Bound states of a network with nine attractive vertices and four leads

The wires are FG of length 1; AB, AC of length 2; AD, CE, DF, EG, FH, HI of length 3. Half-infinite leads start at A, C, F and I. A continuous ψ has the energy ∫ψ′² + Σαψ(vertex)², with α = −1 at A, B, C, D, E, F, G, H and I. Count the levels λ = −κ² below the continuum, and bound them.

Bounds on λ and κ are rounded outwards (lower ones down, upper ones up), and for the supersolution κ coth κℓ is rounded down and κ/sinh κℓ up. Percentages and factors come from the printed bounds, and are rounded up.

For given vertex values, named after the vertices, the least energy is approached with ψ linear on the wires and nearly constant on the leads:

A²/3 − B²/2 − C²/6 − D²/3 − E²/3 + 2F²/3 + G²/3 − H²/3 − 2I²/3 − AB − AC − 2AD/3 − 2CE/3 − 2DF/3 − 2EG/3 − 2FG − 2FH/3 − 2HI/3
= −(1/2)(B + A)² − (2/3)(I + H/2)² − (1/6)(H + 2F)² + (5/6)(A − 3C/5 − 2D/5)² − (7/15)(C + 3D/7 + 5E/7)² − (8/21)(D − 3E/8 + 7F/8)² − (1/24)(E + 3F + 8G)² + 2F² + 3G².

With six negative squares, there are exactly six negative levels.

Cutting every wire at its midpoint lowers all levels, and forcing ψ = 0 at a vertex's neighbours raises the lowest. Either way, each attractive vertex is left at the centre of a star, whose κ solves one equation.

vertex | cut star | pinned star
A | κ[1 + 2 tanh(κ) + tanh(3κ/2)] = 1, κ ≤ 0.424 | unbound: Σ1/ℓ = 4/3 ≥ 1
B | κ[tanh(κ)] = 1, κ ≤ 1.2 | κ[coth(2κ)] = 1, κ ≥ 0.957
C | κ[1 + tanh(κ) + tanh(3κ/2)] = 1, κ ≤ 0.484 | κ[1 + coth(2κ) + coth(3κ)] = 1, κ ≥ 0.136
D, E, H | κ[2 tanh(3κ/2)] = 1, κ ≤ 0.661 | κ[2 coth(3κ)] = 1, κ ≥ 0.429
F | κ[1 + tanh(κ/2) + 2 tanh(3κ/2)] = 1, κ ≤ 0.428 | unbound: Σ1/ℓ = 5/3 ≥ 1
G | κ[tanh(κ/2) + tanh(3κ/2)] = 1, κ ≤ 0.816 | unbound: Σ1/ℓ = 4/3 ≥ 1
I | κ[1 + tanh(3κ/2)] = 1, κ ≤ 0.587 | κ[1 + coth(3κ)] = 1, κ ≥ 0.47

So −1.44 ≤ λ₁ ≤ −0.915.

For given vertex values, the least energy plus κ²∫ψ² is a quadratic form. Its matrix Q has the diagonal α + κ×(leads) + Σκ coth κℓ and the off-diagonals −κ/sinh κℓ. At κ = 0.99, (κ coth κℓ, κ/sinh κℓ) is (1.307, 0.854) for ℓ = 1; (1.028, 0.279) for ℓ = 2; (0.995, 0.102) for ℓ = 3. Rounded down and applied to (2, 20, 1, 1, 1, 1, 1, 1, 1), Q gives

A: 3.041×2 − 0.279×(20 + 1) − 0.102×1 = 0.121
B: 0.028×20 − 0.279×2 = 0.002
C: 2.013×1 − 0.279×2 − 0.102×1 = 1.353
D: 0.990×1 − 0.102×(2 + 1) = 0.684
E: 0.990×1 − 0.102×(1 + 1) = 0.786
F: 3.287×1 − 0.102×(1 + 1) − 0.854×1 = 2.229
G: 1.302×1 − 0.102×1 − 0.854×1 = 0.346
H: 0.990×1 − 0.102×(1 + 1) = 0.786
I: 0.985×1 − 0.102×1 = 0.883

Such a positive vector with no negative row (a supersolution) makes Q positive semidefinite, so λ₁ ≥ −0.9801. In general Q has one negative pivot for each level below −κ². Take the pivots from A to I.

At κ = 0.988 they are 3.03, 0.0010, 1.33, 0.849, 0.978, 3.27, 1.07, 0.983, 0.971, and at 0.987 the negative one is C's −13, so −0.9762 ≤ λ₁ ≤ −0.9741.
At κ = 0.609 they are 1.70, −0.366, 0.908, 0.264, 0.238, 1.86, 0.111, 0.166, 0.0070, and at 0.608 the negative ones are B's −0.37 and I's −0.0062, so −0.3709 ≤ λ₂ ≤ −0.3696.
At κ = 0.565 they are 1.56, −0.410, 0.787, 0.185, 0.150, 1.63, −0.175, 0.274, 0.0010, and at 0.564 the negative ones are B's −0.41, G's −0.18 and I's −0.0048, so −0.3193 ≤ λ₃ ≤ −0.3180.
At κ = 0.472 they are 1.28, −0.506, 0.540, 0.023, −0.078, 0.029, 1.08, −2.49, 0.027, and at 0.471 the negative ones are B's −0.51, E's −0.083, F's −0.072 and I's −0.069, so −0.22279 ≤ λ₄ ≤ −0.22184.
At κ = 0.367 they are 0.999, −0.623, 0.273, −0.159, −0.315, 1.87, 0.089, −0.418, 0.0052, and at 0.366 the negative ones are B's −0.62, D's −0.16, E's −0.32, H's −0.44 and I's −0.0045, so −0.13469 ≤ λ₅ ≤ −0.13395.
At κ = 0.195 they are 0.616, −0.861, −0.122, −0.193, 1.20, 1.18, −0.806, −0.228, 0.0014, and at 0.194 the negative ones are B's −0.86, C's −0.12, D's −0.20, G's −0.81, H's −0.23 and I's −0.0020, so −0.03803 ≤ λ₆ ≤ −0.03763.

Against those upper bounds, κ² of the deepest cut stars overstates the binding energies by at most 48%, 81%, 38%, 97%, a factor of 3.3 and a factor of 9.2, and the supersolution, with κ set just above the numerical ground state's, overstates the first by at most 0.62%.

With R the inverse of the zero-energy form's matrix, changing one α by −1/Rᵥᵥ makes that form singular, and a level passes through zero.

vertex | α | Rᵥᵥ | the count becomes
A | −1 | 1/2 | 7 for α < −3
B | −1 | −3/2 | 5 for α ≥ −1/3
C | −1 | −1/6 | 5 for α ≥ 5
D | −1 | −1 | 5 for α ≥ 0
E | −1 | 11/6 | 7 for α < −17/11 ≈ −1.55
F | −1 | 1/2 | 7 for α < −3
G | −1 | 1/3 | 7 for α < −4
H | −1 | −4 | 5 for α ≥ −3/4
I | −1 | −5/2 | 5 for α ≥ −3/5